Quantum bond vibrations in a C₁₉H₁₃⁻ skeleton with one five-membered ring, one six-membered ring and two seven-membered rings

In a Su–Schrieffer–Heeger model without Coulomb terms, 20 π electrons in all, each of spin ½, move on 19 carbon atoms, bonded along 1–2–3–4–5–1, 2–9–8–7–6–3, 6–14–13–12–11–10–7, 12–19–18–17–16–15–13. The one-electron matrix h has −t on each of the 22 bonds, and each t is the coordinate of its own untruncated oscillator, with the potential (t − 1)²/κ and the quantum ω. In units of an unstrained bond's hopping, κ = 0.6 and ω = 0.05. Enclose the ground energy E, counted from the free oscillators' zero-point energy.

Bounds are rounded outwards (lower ones down, upper ones up), and both terms of a bond's energy are rounded so as to lower it. The tables' gaps come from the printed numbers.

At t = 1, det(x + h) = x¹⁹ − 22x¹⁷ + 200x¹⁵ − 2x¹⁴ − 978x¹³ + 26x¹² + 2804x¹¹ − 126x¹⁰ − 4811x⁹ + 286x⁸ + 4825x⁷ − 312x⁶ − 2633x⁵ + 150x⁴ + 670x³ − 22x² − 56x − 2. The occupied Hückel levels are −2.471, −2.193, −1.805, −1.527, −1.471, −1.233, −1.060, −0.641, −0.461, 0.037, which before rounding give −25.651. A Lewis structure that doubles 2–9, 3–6, 4–5, 7–8, 10–11, 12–19, 13–14, 15–16, 17–18, at t = 1.6, gives E ≤ −9·2.6 = −23.4.

At any geometry the electrons' energy is at least −tr|X| + μ, with X = h − μ, and tr|X| ≤ tr(A + XA⁻¹X)/2 for every matrix A > 0. That is quadratic in the t's, so H lies above a set of softened harmonic oscillators. For μ = 0 and a diagonal A, each atom adds −A/2. A bond gains −ct², with c the mean of 1/A on its two atoms, and its ground energy is −c/(1 − κc) + (ω/2)(√(1 − κc) − 1).
A = 2.1, as in McClelland's bound, gives E ≥ −19·1.05 − 22(0.6667 + 0.0039) = −34.7032. Better, take A = 2 on the 13 atoms with two bonds and 2.4 on the six atoms with three bonds:
eight bonds of type 2–2: c = 1/2, 1 − κc = 7/10, energy −0.7143 − 0.0041
ten bonds of type 2–3: c = 11/24, 1 − κc = 29/40, energy −0.6322 − 0.0038
four bonds of type 3–3: c = 5/12, 1 − κc = 3/4, energy −0.5556 − 0.0034
So E ≥ −(13·2 + 6·2.4)/2 − 8·0.7184 − 10·0.636 − 4·0.559 = −34.5432.

From above, relaxing the bonds to t = 1 + κp, with p the bond order, moves the levels to −3.29, −2.94, −2.45, −2.08, −2.01, −1.66, −1.48, −0.88, −0.65, −0.03, at an elastic cost of 4.689. From the unrounded levels, that determinant gives E ≤ −30.269, and mixing in states with one phonon and one electron–hole pair gives E ≤ −30.306 (50 ms). The unrounded levels' HOMO–LUMO gap goes from 0.290 to 0.566. The tables give upper minus lower bound relative to the upper bound's gain over Hückel, here 4.655. The choice A = |X|, with μ at the Fermi level, makes the inequality exact at one geometry. At the relaxed one its diagonal is 1.75, 2.12, 2.10, 1.76, 1.86, 2.04, 2.05, 1.82, 1.77, 1.74, 1.75, 2.03, 2.05, 1.66, 1.71, 1.79, 1.73, 1.78, 1.69. The first two rows are worked above, and each later bound is a separate certificate with a full matrix A.
A | E ≥ | gap
a number | −34.7032 | 94%
by number of bonds | −34.5432 | 91%
|X| with every t ≈ 1.35 | no bound: the oscillators are unstable | undefined
|X| at the relaxed geometry | −30.459 | 3.3%
optimized (70 ms) | −30.452 | 3.1%

At the relaxed geometry the comparison potential touches the true one and is convex, so for classical nuclei that geometry is the global minimum (to 10⁻⁶ in energy). The optimized A leaves frequencies of 0.33 to 0.86 times ω. Against the determinant it loses 0.183, 3.4% of that in the potential's minimum and 96.6% in zero-point energy, while the phonon admixture gains 0.037. Uncertified:
bonds | Hückel p | relaxed t | mean t in the lower bound
1–2 | 0.59 | 1.36 | 1.35
1–5 | 0.64 | 1.39 | 1.39
2–3 | 0.50 | 1.29 | 1.30
2–9 | 0.51 | 1.30 | 1.30
3–4 | 0.57 | 1.34 | 1.34
3–6 | 0.50 | 1.30 | 1.30
4–5 | 0.67 | 1.40 | 1.40
6–7 | 0.52 | 1.35 | 1.33
6–14 | 0.55 | 1.28 | 1.30
7–8 | 0.53 | 1.32 | 1.32
7–10 | 0.51 | 1.25 | 1.27
8–9 | 0.74 | 1.45 | 1.45
10–11 | 0.74 | 1.49 | 1.47
11–12 | 0.50 | 1.25 | 1.27
12–13 | 0.48 | 1.26 | 1.26
12–19 | 0.58 | 1.42 | 1.39
13–14 | 0.61 | 1.43 | 1.41
13–15 | 0.49 | 1.24 | 1.26
15–16 | 0.72 | 1.49 | 1.46
16–17 | 0.58 | 1.28 | 1.30
17–18 | 0.66 | 1.46 | 1.43
18–19 | 0.63 | 1.31 | 1.34

one change | range of relaxed t | E ≥, relaxed A | E ≥, optimized A | E ≤ | gap
ω = 0.03 | as above | −30.384 | −30.381 | −30.291 | 1.9%
ω = 0.3 | as above | −31.407 | −31.234 | −30.456 | 16%
ω = 0.5 | as above | −32.164 | −31.782 | −30.552 | 25%
ω = 1 | as above | −34.059 | −33.009 | −30.739 | 45%
κ = 0.1 | 1.05 to 1.07 | −26.453 | −26.452 | −26.422 | 3.9%
κ = 0.2 | 1.09 to 1.15 | −27.254 | −27.252 | −27.195 | 3.7%
κ = 0.3 | 1.13 to 1.23 | −28.054 | −28.050 | −27.968 | 3.5%
κ = 1.2 | 1.40 to 2.06 | unstable | −35.333 | −35.096 | 2.5%
κ = 1.5 | 1.46 to 2.35 | unstable | −37.834 | −37.545 | 2.4%